Quenched free energy of a disordered helix–coil chain

In this Zimm–Bragg model each unit of an infinite polymer is coil or helix. A step adds a unit, with weight u if coil or v if helix, times x unless it is the first unit of a helix. Steps are independently of type A with (u, v) = (5, 1) or B with (u, v) = (1, 5), equally likely, and x = 4 throughout. Bound γ = lim ⟨ln Z⟩/N = −βf per step.

Bounds are rounded outwards (lower ones down, upper ones up), as are the least and greatest ratios below. Gaps come from the printed numbers.

The state is the last unit, coil or helix. From the old state (row) to the new (column), the transfer matrices are A = [20 1; 20 4] and B = [4 5; 4 20].

By Jensen, averaging Z itself bounds γ from above: (1/2)A + (1/2)B = [12 3; 12 12] has the characteristic polynomial λ² − 24λ + 108 and top eigenvalue 18, so γ ≤ 2.8904. Multiplying each type's matrix by some c > 0 only adds ⟨ln c⟩ to γ, but can improve this annealed bound (Morita). Here that gains nothing. Such weights on runs of 2, 3 and 4 steps give 2.87986, 2.879488 and 2.8794722. From below, ln Z is convex in the entries' logarithms, so each entry may be replaced by its geometric mean: [8.94427 2.23607; 8.94427 8.94427] has eigenvalue 13.4164, and γ ≥ 2.5964.

End the product of matrices with the column e = (1, 2), which doesn't change γ. A step M after the k steps W multiplies Z by a weighted mean of the ratios of WMe's components to We's, whatever came earlier. So the mean logarithms of the least and greatest ratio bound γ.
k = 0: Ae = (22, 28): 14 to 22; Be = (14, 44): 14 to 22. So ln 14 ≤ γ ≤ ln 22, or 2.639 ≤ γ ≤ 3.092.
k = 1: AAe = (468, 552): 138/7 to 234/11; ABe = (324, 456): 162/11 to 114/7; BAe = (228, 648): 162/11 to 114/7; BBe = (276, 936): 138/7 to 234/11. So (1/2) ln(138/7) + (1/2) ln(162/11) ≤ γ ≤ (1/2) ln(234/11) + (1/2) ln(114/7), or 2.835 ≤ γ ≤ 2.924.
k = 2: AAAe = (9912, 11568): 482/23 to 826/39; AABe = (6936, 8304): 578/39 to 346/23; ABAe = (5208, 7152): 298/19 to 434/27; ABBe = (6456, 9264): 538/27 to 386/19; BAAe = (4632, 12912): 538/27 to 386/19; BABe = (3576, 10416): 298/19 to 434/27; BBAe = (4152, 13872): 578/39 to 346/23; BBBe = (5784, 19824): 482/23 to 826/39. So 2.870 ≤ γ ≤ 2.889.
k = 3: AAAAe = (209808, 244512): 21.136 to 21.168; AAABe = (147024, 171936): 14.832 to 14.864; AABAe = (111312, 132768): 15.988 to 16.049; AABBe = (138384, 166176): 19.951 to 20.012; ABAAe = (105552, 144288): 20.174 to 20.268; ABABe = (81936, 113184): 15.732 to 15.826; ABBAe = (96912, 138528): 14.953 to 15.012; ABBBe = (135504, 194976): 20.988 to 21.047; BAAAe = (97488, 271008): 20.988 to 21.047; BAABe = (69264, 193824): 14.953 to 15.012; BABAe = (56592, 163872): 15.732 to 15.826; BABBe = (72144, 211104): 20.174 to 20.268; BBAAe = (83088, 276768): 19.951 to 20.012; BBABe = (66384, 222624): 15.988 to 16.049; BBBAe = (85968, 294048): 14.832 to 14.864; BBBBe = (122256, 419616): 21.136 to 21.168. The unrounded ratios give 2.8777 ≤ γ ≤ 2.8812.

Gaps are relative to the plain annealed bound's excess over the last row's midpoint, 0.0109.
k | sequences | γ ≥ | γ ≤ | gap | time
3 | 16 | 2.8777 | 2.8812 | 32% | <0.01 s
4 | 32 | 2.87913 | 2.87981 | 6.2% | <0.01 s
5 | 64 | 2.87940 | 2.87954 | 1.3% | <0.01 s
6 | 128 | 2.879458 | 2.879485 | 0.25% | <0.01 s
7 | 256 | 2.8794689 | 2.8794741 | 0.048% | <0.01 s
8 | 512 | 2.87947103 | 2.87947203 | 0.0092% | <0.01 s

The periodic chain AB = [84 120; 96 180] grows at 2.7599 per step, below γ. Long pure stretches, with eigenvalues 12 + 2√21 and 12 + 2√21, give 3.0524, above γ.